A lower bound worked in full for ethynylsilylene (HSiCCH) with Si–C1 at 3.1 Å, (4e, 4o)

The model geometry is planar Cs, with these bond lengths in Å: Si–C1 1.84; C1–C2 1.22; Si–H1 1.50; C2–H2 1.07. Angles: Si–C1–C2 180°, C1–C2–H2 180°, H1–Si–C1 97°. From there Si–C1 is set to 3.1 Å, the pieces moving rigidly. H is the Coulomb Hamiltonian of 4 electrons in the 4 natural orbitals of a ¹A′ CASSCF/cc-pVDZ solution, with 12 inner orbitals (10 a′, 2 a″) kept full.

Orbitals (Cs labels; main atomic weights):
1 (a′): on Si; Si 3s 71%, Si 3p 22%
2 (a′): σ(Si–C1); C1 2p 39%, Si 3p 33%
3 (a′): σ*(Si–C1); Si 3p 63%, C1 2p 17%
4 (a″): Si 3pπ

With E_pq = Σ_σ a†_pσ a_qσ, and leaving out the constant energy of the nuclei and inner orbitals, H = Σ h_pq E_pq + ½ Σ (pq|rs)(E_pq E_rs − δ_qr E_ps). The integrals below, rounded to whole millihartrees (mEh), define this finite model, whose lower bounds say nothing about the continuum. Those not related to them by permutation symmetry are zero.
h₁₁ = −1393, h₂₂ = −1253, h₃₃ = −1101, h₄₄ = −1117, h₁₂ = 21, h₁₃ = −46, h₂₃ = −35
(11|11) = 413, (22|22) = 406, (33|33) = 385, (44|44) = 453, (11|22) = 265, (11|33) = 305, (11|44) = 409, (22|33) = 377, (22|44) = 241, (33|44) = 282
(12|12) = 52, (13|13) = 44, (14|14) = 93, (23|23) = 134, (24|24) = 14, (34|34) = 12
(11|12) = 41, (11|13) = 20, (11|23) = −56, (12|13) = −18, (12|22) = −54, (12|23) = −55, (12|33) = −39, (12|44) = 58, (13|22) = −11, (13|23) = −24, (13|33) = 10, (13|44) = 10, (14|24) = 29, (14|34) = −3, (22|23) = 108, (23|33) = 65, (23|44) = −69, (24|34) = −8

Enclose its lowest singlet energy E by a trial state and a certificate short enough to check.

Energy bounds are rounded outwards (lower ones down, upper ones up), and floors on eigenvalues and the certificate's constant are rounded down. Gaps come from the printed energies.

The determinant Φ with occupations |2200⟩ has E₀ = 2h₁₁ + 2h₂₂ + (11|11) + (22|22) + 4(11|22) − 2(12|12) = −3517. These orthogonal functions have its spin:
E₃₂²Φ/2, with coupling to Φ (23|23) = 134, lies −2h₂₂ + 2h₃₃ − (22|22) + (33|33) − 4(11|22) + 4(11|33) + 2(12|12) − 2(13|13) = 459 above it
E₄₁²Φ/2, with coupling to Φ (14|14) = 93, lies −2h₁₁ + 2h₄₄ − (11|11) + (44|44) − 4(11|22) + 4(22|44) + 2(12|12) − 2(24|24) = 572 above it
E₄₁E₄₂Φ, with squared norm 2 and coupling to Φ 2(14|24) = 58
E₃₁²E₄₂²Φ/4, with coupling to Φ 0
E₃₁E₃₂Φ, with squared norm 2 and coupling to Φ 2(13|23) = −48
On Φ and these, H − E₀ has the lower triangle [0; 134, 459; 93, 0, 572; 58, 0, −108, 1200; 0, 93, 134, 48, 1023; −48, −16, 0, 24, −58, 1114]. The coefficients 1, −0.27, −0.17, −0.06, 0.05, 0.04 give E ≤ −3517 − 63.41/1.1147 ≤ −3573.88. Full CI, which is numerically exact, gives E ≤ −3575.927, so the correlation energy E₀ − E is 58.927 mEh.

On 4 electrons, H is a sum over pairs of K = (h + h′)/3 + v, where h and h′ act on the pair's two electrons and v is their repulsion. A singlet has on average 3 singlet and 3 triplet pairs. Each costs at least K's lowest eigenvalue for its spin (the D condition). The normalized pair 11 has 2×(−1393)/3 + 413 = −515.7, and 12 has (−1393 − 1253)/3 + 265 ± 52. Here are K's blocks, as rounded lower triangles, each with a floor on its eigenvalues that was proved by exact elimination.
Singlet 11, 12, 13, 22, 23, 33, 44: [−515.7; 67.9, −565.0; 6.6, −85.7, −482.3; 52.0, −66.5, −77.8, −429.3; −25.5, −81.3, −56.0, 136.2, −273.7; 44.0, −33.9, −7.5, 134.0, 75.4, −349.0; 93.0, 41.0, −4.2, 14.0, −11.3, 12.0, −291.7] ≥ −694.9
Singlet 14, 24, 34: [−334.7; 94.0, −535.0; −8.3, −88.7, −445.3] ≥ −611.5
Triplet 12, 13, 23: [−669.0; −49.7, −570.3; −28.7, −8.0, −541.7] ≥ −695.4
Triplet 14, 24, 34: [−520.7; 36.0, −563.0; −2.3, −72.7, −469.3] ≥ −613.0
So E ≥ −3×694.9 − 3×695.4 = −4170.9, a gap of 1010% of the correlation energy.

Holes give the Q condition. The full shell has the Fock elements F₁₁ = −1393 + 413 + 2×265 − 52 + 2×305 − 44 + 2×409 − 93 = 789, F₂₂ = −1253 + 406 + 2×265 − 52 + 2×377 − 134 + 2×241 − 14 = 719, F₃₃ = −1101 + 385 + 2×305 − 44 + 2×377 − 134 + 2×282 − 12 = 1022, F₄₄ = −1117 + 453 + 2×409 − 93 + 2×241 − 14 + 2×282 − 12 = 1081, F₁₂ = 41, F₁₃ = 40 and F₂₃ = −86, and the energy tr(h + F) = −1253. Its 4 holes have −F for h and the same repulsion, and form 3 singlet and 3 triplet pairs.
Singlet 11, 12, 13, 22, 23, 33, 44: [−113.0; 38.7, −185.7; 9.4, −45.3, −254.7; 52.0, −95.7, −77.8, −73.3; −25.5, −79.3, −76.7, 193.3, −69.3; 44.0, −33.9, −4.7, 134.0, 132.5, −296.3; 93.0, 41.0, −4.2, 14.0, −11.3, 12.0, −267.7] ≥ −388.6
Singlet 14, 24, 34: [−121.3; 73.3, −345.0; −6.3, −48.3, −407.0] ≥ −436.6
Triplet 12, 13, 23: [−289.7; −9.3, −342.7; −30.7, −28.7, −337.3] ≥ −377.9
Triplet 14, 24, 34: [−307.3; 15.3, −373.0; −0.3, −32.3, −431.0] ≥ −445.7
So E ≥ −1253 − 3×436.6 − 3×445.7 = −3899.9, a gap of 550%.

Subtracting squares first does better. Let γ_pq = ⟨E_pq⟩ and Γ_pq,rs = Σ_στ ⟨a†_pσ a†_qτ a_sτ a_rσ⟩ = Γ_qp,sr = Γ_rs,pq in a real state, so that ⟨H⟩ = Σ h_pq γ_pq + ½ Σ (pr|qs) Γ_pq,rs. ‖B‖² is ⟨B†B⟩ summed over any spin components, P†_pq = a†_p↑a†_q↓ + a†_q↑a†_p↓ (one term if p = q), and σ_pq = a†_p σ a_q with Pauli's matrices.
s₁ = ‖P†₂₂ + 0.55P†₂₃ − 0.3P†₁₂ + 0.29P†₃₃‖² = 1.8691 − 0.09γ₁₁ − 1.3925γ₂₂ − 0.3866γ₃₃ + 0.6γ₁₂ + 0.33γ₁₃ − 1.419γ₂₃ + 0.09Γ₁₂,₁₂ + 0.09Γ₁₂,₂₁ + 0.5Γ₂₂,₂₂ + 0.3025Γ₂₃,₂₃ + 0.3025Γ₂₃,₃₂ + 0.04205Γ₃₃,₃₃ − 0.6Γ₁₂,₂₂ − 0.33Γ₁₂,₂₃ − 0.33Γ₁₂,₃₂ − 0.174Γ₁₂,₃₃ + 1.1Γ₂₂,₂₃ + 0.29Γ₂₂,₃₃ + 0.319Γ₂₃,₃₃
s₂ = ‖P†₁₁ + 0.69P†₁₂ − 0.53P†₂₃ + 0.34P†₄₄‖² = 2.6296 − 1.4761γ₁₁ − 0.757γ₂₂ − 0.2809γ₃₃ − 0.1156γ₄₄ − 1.38γ₁₂ + 0.7314γ₁₃ + 0.5Γ₁₁,₁₁ + 0.4761Γ₁₂,₁₂ + 0.4761Γ₁₂,₂₁ + 0.2809Γ₂₃,₂₃ + 0.2809Γ₂₃,₃₂ + 0.0578Γ₄₄,₄₄ + 1.38Γ₁₁,₁₂ − 1.06Γ₁₁,₂₃ + 0.34Γ₁₁,₄₄ − 0.7314Γ₁₂,₂₃ − 0.7314Γ₁₂,₃₂ + 0.4692Γ₁₂,₄₄ − 0.3604Γ₂₃,₄₄
s₃ = ‖σ₁₁ + 0.23σ₁₃ + 0.14σ₂₃‖² = 3γ₁₁ + 0.2175γ₃₃ + 1.38γ₁₃ − 3Γ₁₁,₁₁ − 0.1058Γ₁₃,₁₃ − 0.0529Γ₁₃,₃₁ − 0.0392Γ₂₃,₂₃ − 0.0196Γ₂₃,₃₂ − 1.38Γ₁₁,₁₃ − 0.28Γ₁₂,₁₃ − 0.56Γ₁₂,₃₁ − 0.1288Γ₁₃,₂₃ − 0.0644Γ₁₃,₃₂
s₄ = ‖P†₁₁ + 0.25P†₂₂ + 0.2P†₄₄ + 0.16P†₃₃‖² = 1.1281 − γ₁₁ − 0.0625γ₂₂ − 0.0256γ₃₃ − 0.04γ₄₄ + 0.5Γ₁₁,₁₁ + 0.03125Γ₂₂,₂₂ + 0.0128Γ₃₃,₃₃ + 0.02Γ₄₄,₄₄ + 0.25Γ₁₁,₂₂ + 0.16Γ₁₁,₃₃ + 0.2Γ₁₁,₄₄ + 0.04Γ₂₂,₃₃ + 0.05Γ₂₂,₄₄ + 0.032Γ₃₃,₄₄
s₅ = ‖P†₂₂ − 0.64P†₁₃ + 0.41P†₂₃ + 0.26P†₃₃‖² = 2.223 − 0.4096γ₁₁ − 1.1681γ₂₂ − 0.6453γ₃₃ + 0.5248γ₁₂ + 0.3328γ₁₃ − 1.0332γ₂₃ + 0.4096Γ₁₃,₁₃ + 0.4096Γ₁₃,₃₁ + 0.5Γ₂₂,₂₂ + 0.1681Γ₂₃,₂₃ + 0.1681Γ₂₃,₃₂ + 0.0338Γ₃₃,₃₃ − 1.28Γ₁₃,₂₂ − 0.5248Γ₁₃,₂₃ − 0.5248Γ₁₃,₃₂ − 0.3328Γ₁₃,₃₃ + 0.82Γ₂₂,₂₃ + 0.26Γ₂₂,₃₃ + 0.2132Γ₂₃,₃₃
s₆ = ‖E₂₃ − 0.61E₁₂ + 0.56E₁₃ + 0.24E₃₂‖² = 0.4297γ₂₂ + 1.3136γ₃₃ − 0.6832γ₂₃ + 0.3721Γ₁₂,₂₁ + 0.3136Γ₁₃,₃₁ + 1.0576Γ₂₃,₃₂ − 0.2928Γ₁₂,₂₃ − 0.6832Γ₁₂,₃₁ + 0.2688Γ₁₂,₃₃ − 1.22Γ₁₃,₂₂ + 1.12Γ₁₃,₃₂ + 0.48Γ₂₂,₃₃
s₇ = ‖E₁₄ + 0.34E₃₄ + 0.19E₄₁ + 0.11E₄₂‖² = 0.0361γ₁₁ + 0.0121γ₂₂ + 1.1156γ₄₄ + 0.0418γ₁₂ + 1.0361Γ₁₄,₄₁ + 0.0121Γ₂₄,₄₂ + 0.1156Γ₃₄,₄₃ + 0.38Γ₁₁,₄₄ + 0.22Γ₁₂,₄₄ + 0.1292Γ₁₃,₄₄ + 0.0418Γ₁₄,₄₂ + 0.68Γ₁₄,₄₃ + 0.0748Γ₂₃,₄₄
s₈ = ‖E₁₃ − 0.72E₂₃ − 0.35E₁₂ − 0.23E₃₂‖² = 0.1754γ₂₂ + 1.5184γ₃₃ − 0.7γ₂₃ + 0.1225Γ₁₂,₂₁ + Γ₁₃,₃₁ + 0.5713Γ₂₃,₃₂ + 0.161Γ₁₂,₂₃ − 0.7Γ₁₂,₃₁ − 0.46Γ₁₂,₃₃ + 0.504Γ₁₃,₂₂ − 1.44Γ₁₃,₃₂ + 0.3312Γ₂₂,₃₃
s₉ = ‖P†₁₂ + 0.75P†₂₃ − 0.34P†₁₁ + 0.15P†₄₄‖² = 3.2631 − 1.1156γ₁₁ − 1.5625γ₂₂ − 0.5625γ₃₃ − 0.0225γ₄₄ + 0.68γ₁₂ − 1.5γ₁₃ + 0.0578Γ₁₁,₁₁ + Γ₁₂,₁₂ + Γ₁₂,₂₁ + 0.5625Γ₂₃,₂₃ + 0.5625Γ₂₃,₃₂ + 0.01125Γ₄₄,₄₄ − 0.68Γ₁₁,₁₂ − 0.51Γ₁₁,₂₃ − 0.051Γ₁₁,₄₄ + 1.5Γ₁₂,₂₃ + 1.5Γ₁₂,₃₂ + 0.3Γ₁₂,₄₄ + 0.225Γ₂₃,₄₄

In ⟨H⟩ − 211s₁ − 43s₂ − 25.5s₃ − 192.4s₄ − 60.2s₅ − 21s₆ − 40s₇ − 9s₈ − 3s₉, these coefficients change:
constant: −1.8691×211 − 2.6296×43 − 1.1281×192.4 − 2.223×60.2 − 3.2631×3 ≥ −868.12
γ₁₁: −1393 + 0.09×211 + 1.4761×43 − 3×25.5 + 192.4 + 0.4096×60.2 − 0.0361×40 + 1.1156×3 ≈ −1168.08
γ₂₂: −1253 + 1.3925×211 + 0.757×43 + 0.0625×192.4 + 1.1681×60.2 − 0.4297×21 − 0.0121×40 − 0.1754×9 + 1.5625×3 ≈ −850.69
γ₃₃: −1101 + 0.3866×211 + 0.2809×43 − 0.2175×25.5 + 0.0256×192.4 + 0.6453×60.2 − 1.3136×21 − 1.5184×9 + 0.5625×3 ≈ −1008.69
γ₄₄: −1117 + 0.1156×43 + 0.04×192.4 − 1.1156×40 + 0.0225×3 ≈ −1148.89
γ₁₂: 42 − 0.6×211 + 1.38×43 − 0.5248×60.2 − 0.0418×40 − 0.68×3 ≈ −60.56
γ₁₃: −92 − 0.33×211 − 0.7314×43 − 1.38×25.5 − 0.3328×60.2 + 1.5×3 ≈ −243.8
γ₂₃: −70 + 1.419×211 + 1.0332×60.2 + 0.6832×21 + 0.7×9 ≈ 312.25
Γ₁₁,₁₁: 206.5 − 0.5×43 + 3×25.5 − 0.5×192.4 − 0.0578×3 ≈ 165.13
Γ₁₂,₁₂: 265 − 0.09×211 − 0.4761×43 − 3 ≈ 222.54
Γ₁₂,₂₁: 52 − 0.09×211 − 0.4761×43 − 0.3721×21 − 0.1225×9 − 3 ≈ 0.62
Γ₁₃,₁₃: 305 + 0.1058×25.5 − 0.4096×60.2 ≈ 283.04
Γ₁₃,₃₁: 44 + 0.0529×25.5 − 0.4096×60.2 − 0.3136×21 − 9 ≈ 5.11
Γ₁₄,₄₁: 93 − 1.0361×40 ≈ 51.56
Γ₂₂,₂₂: 203 − 0.5×211 − 0.03125×192.4 − 0.5×60.2 ≈ 61.39
Γ₂₃,₂₃: 377 − 0.3025×211 − 0.2809×43 + 0.0392×25.5 − 0.1681×60.2 − 0.5625×3 ≈ 290.29
Γ₂₃,₃₂: 134 − 0.3025×211 − 0.2809×43 + 0.0196×25.5 − 0.1681×60.2 − 1.0576×21 − 0.5713×9 − 0.5625×3 ≈ 19.44
Γ₂₄,₄₂: 14 − 0.0121×40 ≈ 13.52
Γ₃₃,₃₃: 192.5 − 0.04205×211 − 0.0128×192.4 − 0.0338×60.2 ≈ 179.13
Γ₃₄,₄₃: 12 − 0.1156×40 ≈ 7.38
Γ₄₄,₄₄: 226.5 − 0.0578×43 − 0.02×192.4 − 0.01125×3 ≈ 220.13
Γ₁₁,₁₂: 82 − 1.38×43 + 0.68×3 = 24.7
Γ₁₁,₁₃: 40 + 1.38×25.5 = 75.19
Γ₁₁,₂₂: 52 − 0.25×192.4 = 3.9
Γ₁₁,₂₃: −36 + 1.06×43 + 0.51×3 = 11.11
Γ₁₁,₃₃: 44 − 0.16×192.4 ≈ 13.22
Γ₁₁,₄₄: 93 − 0.34×43 − 0.2×192.4 − 0.38×40 + 0.051×3 ≈ 24.85
Γ₁₂,₁₃: −112 + 0.28×25.5 = −104.86
Γ₁₂,₂₂: −108 + 0.6×211 = 18.6
Γ₁₂,₂₃: −110 + 0.33×211 + 0.7314×43 + 0.2928×21 − 0.161×9 − 1.5×3 = −8.72
Γ₁₂,₃₁: −36 + 0.56×25.5 + 0.6832×21 + 0.7×9 ≈ −1.07
Γ₁₂,₃₂: −22 + 0.33×211 + 0.7314×43 − 1.5×3 ≈ 74.58
Γ₁₂,₃₃: −48 + 0.174×211 − 0.2688×21 + 0.46×9 ≈ −12.79
Γ₁₂,₄₄: 58 − 0.4692×43 − 0.22×40 − 0.3×3 ≈ 28.12
Γ₁₃,₂₂: −110 + 1.28×60.2 + 1.22×21 − 0.504×9 = −11.86
Γ₁₃,₂₃: −78 + 0.1288×25.5 + 0.5248×60.2 ≈ −43.12
Γ₁₃,₃₂: −48 + 0.0644×25.5 + 0.5248×60.2 − 1.12×21 + 1.44×9 ≈ −25.32
Γ₁₃,₃₃: 20 + 0.3328×60.2 ≈ 40.03
Γ₁₃,₄₄: −6 − 0.1292×40 ≈ −11.17
Γ₁₄,₄₂: 58 − 0.0418×40 ≈ 56.33
Γ₁₄,₄₃: −6 − 0.68×40 = −33.2
Γ₂₂,₂₃: 216 − 1.1×211 − 0.82×60.2 ≈ −65.46
Γ₂₂,₃₃: 134 − 0.29×211 − 0.04×192.4 − 0.26×60.2 − 0.48×21 − 0.3312×9 ≈ 36.4
Γ₂₂,₄₄: 14 − 0.05×192.4 = 4.38
Γ₂₃,₃₃: 130 − 0.319×211 − 0.2132×60.2 ≈ 49.86
Γ₂₃,₄₄: −16 + 0.3604×43 − 0.0748×40 − 0.225×3 ≈ −4.17
Γ₃₃,₄₄: 12 − 0.032×192.4 ≈ 5.84
Sharing each, unrounded, among its equal moments gives new integrals, and a new K.
Singlet 11, 12, 13, 22, 23, 33, 44: [−448.46; 3.19, −449.76; −4.30, −0.92, −437.44; 3.90, −1.12, −8.39, −444.35; 7.86, −7.70, −44.32, 27.31, −310.07; 13.22, −9.04, −29.16, 36.40, 108.85, −314.20; 24.85, 19.89, −7.90, 4.38, −2.95, 5.84, −325.66] ≥ −454.68
Singlet 14, 24, 34: [−311.77; 76.07, −412.01; −47.23, −24.96, −429.82] ≥ −453.02
Triplet 12, 13, 23: [−451.00; 0.15, −447.65; −1.02, −18.99, −348.94] ≥ −451.20
Triplet 14, 24, 34: [−414.88; 19.74, −439.04; −14.03, −8.96, −444.57] ≥ −451.22
So E ≥ −868.12 − 3×454.68 − 3×451.22 = −3585.82, a gap of 17%, and with the short trial state −3585.82 ≤ E ≤ −3573.88.

What each square buys, with the weights optimized afresh each time:
square | E ≥ with those up to it | E ≥ with all but it
s₁ | −3815 | −3772.8
s₂ | −3746.9 | −3641.4
s₃ | −3721.0 | −3699.4
s₄ | −3649.0 | −3681.6
s₅ | −3620.6 | −3637.5
s₆ | −3604.9 | −3613.2
s₇ | −3589.8 | −3604.9
s₈ | −3588.2 | −3589.8
s₉ | −3585.1 | −3588.2

A semidefinite program over all squares of aa, a†a† and a†a (DQG) certifies −3576.745 (a gap of 1.4%, in 0.05 s). Adding T1 and T2′, the sums of two squares of cubic operators whose three-electron terms cancel, gives −3575.928 (exact but for rounding).